Two bosons in a double well, in one dimension

Two bosons (ħ = m = 1) move in the continuum on the whole line, in the potential v(x) = −4 exp(−(x + 1.5)²) − 4 exp(−(x − 1.5)²). They have the softened dipolar repulsion w(r) = 2/(r² + 0.5625)^(3/2). E is the lowest level, and E′ the second level.

Bounds, including those on v, orbital energies and Onsager's cost, are rounded outwards (lower ones down, upper ones up). Gaps come from the printed numbers.

Cutting the line at ±8 with Neumann conditions can only lower E, and v ≥ −0.001 outside. With one or two particles out there, their repulsion dropped and the rest bounded as below, the energy is at least −2.814 − 0.001 = −2.815 or −2 × 0.001 = −0.002. So a lower bound for |x| < 8 holds on the whole line, up to −2.815.

Inside the cuts, orbitals 1 to 3 have energies of at least −2.814, −2.755, −1.006. Dropping w gives E ≥ −2 × 2.814 = −5.628.

Onsager: w is positive definite, so the two particles with countercharges 0.6 and 0.6 at −1.5 and 1.5 have energy ≥ 0, self-terms included. In place of their repulsion, v gains 0.6w(|x + 1.5|) + 0.6w(|x − 1.5|), at a cost of ½(2 + 0.6² + 0.6²)w(0) + 0.36w(3) ≤ 6.472. The new levels inside the cuts give E ≥ −2 × 0.973 − 6.472 = −8.418, worse than dropping w.

A preliminary trial state gives E ≤ −5.47. Bazley's inequality w ≥ P[P(w + c)⁻¹P]⁻¹P − c holds for any projection P and shift c > 0. If P keeps the orbital products with energy under the cutoff −5.47 + c, all others stay at or above −5.47, and a finite matrix gives the bound. For the orbitals (1,1) alone, ⟨w⟩ ≈ 1.424 would become 1/0.3554 − 2 ≈ 0.814 at c = 2. The cutoff −3.47 keeps five states and gives −5.473. The best trial state's main configurations in the first eight orbitals have these uncertified weights.
orbitals | energy | in that matrix's lowest state | in the best trial state
(1,1) | −2 × 2.814 = −5.628 | 0.5292 | 0.5280
(2,2) | −2 × 2.755 = −5.510 | 0.4682 | 0.4689
(1,3) | −2.814 − 1.006 = −3.820 | 0.0026 | 0.0027
all others | – | under 0.0005 | 0.0004

Rayleigh–Ritz with walls at ±8 gives upper bounds, and gaps are relative to w's effect, 0.156.
c | cutoff | Neumann states | lower | upper | gap | time
2 | −3.47 | 5 | −5.4724 | −5.4699 | 1.6% | 30 ms
3 | −2.47 | 13 | −5.4719 | −5.4704 | 0.96% | 30 ms
5 | −0.47 | 34 | −5.471694 | −5.471643 | 0.033% | 30 ms
10 | 4.53 | 144 | −5.4716860 | −5.4716826 | 0.0022% | 60 ms
So −5.4716860 ≤ E ≤ −5.4716826. Removing one particle leaves one particle in [−2.81366, −2.81365], costing 2.6580226 to 2.6580360.

The same method encloses the other states.
state | bound without w (inside the cuts) | main orbitals and weight | lower | upper | minus E
second level | −5.569 | (2,3), 42% | −3.6017250 | −3.6017170 | [1.8699576, 1.8699690]
third level | −5.510 | (1,3), 38% | −3.512879 | −3.512868 | [1.9588036, 1.9588180]

Other repulsions give:
w | E | E′ − E
0.2/(r² + 0.5625)^(3/2) | [−5.57091, −5.57090] | [0.27769, 0.27772]
0.5/(r² + 0.5625)^(3/2) | [−5.54804, −5.54803] | [0.64776, 0.64780]
1/(r² + 0.5625)^(3/2) | [−5.52046, −5.52045] | [1.21241, 1.21248]
3/(r² + 0.5625)^(3/2) | [−5.42607, −5.42605] | [1.94675, 1.94678]